Stacking of close-packed layers, with V₂, V₃, V₄ and V₅

An infinite stack of close-packed layers has each layer in position A, B or C, unlike the one below. Let δₖ be 1 if layers i − k and i have the same position, and 0 otherwise. The energy is the sum over i of w = V₂δ₂ + V₃δ₃ + V₄δ₄ + V₅δ₅. Bound the least energy per layer, E₀, over all sequences, for (V₂, V₃, V₄, V₅) = (2, 1, 1, −2), (−3, 5, 1, −1) and (−1, 1, −1, −2).

Call a layer h if its two neighbours have the same position, and c otherwise. Then δ₂ = 1 after h, δ₃ = 1 after cc, δ₄ = 1 after chc, hch or hhh and δ₅ = 1 after ccch, cchh, chhc, hccc or hhcc. A sequence is a walk v → v′ on 8 states, the last three symbols, and w(x) is the cost of appending x. For any function u, u(v′) − u(v) telescopes, so E₀ ≥ min [w + u(v′) − u(v)] over all steps. Any cycle's mean cost is an upper bound, and the best u reaches the minimum mean cycle.

For (2, 1, 1, −2), no step is cheaper than appending c to chh, so E₀ ≥ −2.

v | w(c) | w(h)
ccc | 1 | 0
cch | 1 | 0
chc | 1 | 3
chh | −2 | 3
hcc | −1 | 2
hch | 1 | 2
hhc | −1 | 3
hhh | 0 | 3

Write the state as abd, with c = +1 and h = −1. A linear program finds the best polynomial u of each degree.
Karp's algorithm finds the cycle (ccchh) = 5H, which gives E₀ ≤ −4/5. Gaps are relative to the full range of the energy per layer, from the minimum to the maximum mean cycle, 19/5.
Degree 1, 3 coefficients: u = d/2 gives E₀ ≥ −1, a gap of 5.3%.
Degree 2, 6 coefficients: u = (5b + 8d + 3ab − a)/20 gives E₀ ≥ −4/5. Then no excess Δ = w + u(v′) − u(v) + 4/5 is negative:

v | u | Δ(c) | Δ(h)
ccc | 3/4 | 9/5 | 0
cch | −1/20 | 9/5 | 0
chc | −1/20 | 12/5 | 18/5
chh | −17/20 | 0 | 21/5
hcc | 11/20 | 0 | 11/5
hch | −1/4 | 2 | 11/5
hhc | 7/20 | 0 | 16/5
hhh | −9/20 | 8/5 | 19/5

Δ vanishes along chh → hhc → hcc → ccc → cch → chh, which repeats (ccchh), the polytype 5H with layers ABCAB, so E₀ = (2V₂ + 2V₃ + 5V₅)/5 = −4/5. No other cycle ties. A cheapest fault, …(ccchh) cccchh (ccchh)…, pays 9/5 on ccc → ccc. Now vary V₃ alone. As E₀ is concave, certificates at the crossings and limits (not shown) prove the whole table.

a ground state | E₀ | range
(c) = 3C | V₃ | V₃ ≤ −2
(ccchh) = 5H | (2V₃ − 6)/5 | −2 ≤ V₃ ≤ 14/3
(cchh) = 12R | (V₃ − 2)/4 | 14/3 ≤ V₃ ≤ 6
(chh) = 9R | 1 | V₃ ≥ 6

For (−3, 5, 1, −1), no step is cheaper than appending h to ccc, so E₀ ≥ −3 − 1 = −4.

v | w(c) | w(h)
ccc | 5 | −4
cch | 1 | −4
chc | 5 | −2
chh | −1 | −2
hcc | 4 | −3
hch | 1 | −3
hhc | 4 | −2
hhh | 0 | −2

Degree 1, 3 coefficients: u = (−a − 2b − 2d)/2 gives E₀ ≥ −2. Then no excess Δ = w + u(v′) − u(v) + 2 is negative:

v | u | Δ(c) | Δ(h)
ccc | −5/2 | 7 | 0
cch | −1/2 | 3 | 0
chc | −1/2 | 6 | 1
chh | 3/2 | 0 | 1
hcc | −3/2 | 5 | 0
hch | 1/2 | 2 | 0
hhc | 1/2 | 4 | 0
hhh | 5/2 | 0 | 0

Δ vanishes along hhh → hhh, which repeats (h), the polytype 2H with layers AB, so E₀ = V₂ + V₄ = −2. The only other such cycle, (chh) = 9R, shares no state with it, so there is no residual entropy. Now vary V₃ alone.

a ground state | E₀ | range
(c) = 3C | V₃ | V₃ ≤ −11/3
(ccchh) = 5H | (2V₃ − 11)/5 | −11/3 ≤ V₃ ≤ −1/3
(cchh) = 12R | (V₃ − 9)/4 | −1/3 ≤ V₃ ≤ 1
(h) = 2H | −2 | V₃ ≥ 1

For (−1, 1, −1, −2), no step is cheaper than appending h to ccc, so E₀ ≥ −1 − 2 = −3.

v | w(c) | w(h)
ccc | 1 | −3
cch | −1 | −3
chc | 1 | −2
chh | −2 | −2
hcc | −1 | −1
hch | −1 | −1
hhc | −1 | −2
hhh | 0 | −2

Degree 1, 3 coefficients: u = (−a − b − d)/2 gives E₀ ≥ −2. Then no excess Δ = w + u(v′) − u(v) + 2 is negative:

v | u | Δ(c) | Δ(h)
ccc | −3/2 | 3 | 0
cch | −1/2 | 1 | 0
chc | −1/2 | 3 | 1
chh | 1/2 | 0 | 1
hcc | −1/2 | 0 | 1
hch | 1/2 | 0 | 1
hhc | 1/2 | 0 | 0
hhh | 3/2 | 1 | 0

Δ vanishes along hhh → hhh, which repeats (h), the polytype 2H with layers AB, so E₀ = V₂ + V₄ = −2. The only other such cycle, (ccchh) = 5H, shares no state with it, so there is no residual entropy. Now vary V₃ alone.

a ground state | E₀ | range
(c) = 3C | V₃ | V₃ ≤ −4
(ccchh) = 5H | (2V₃ − 12)/5 | −4 ≤ V₃ ≤ 1
(h) = 2H | −2 | V₃ ≥ 1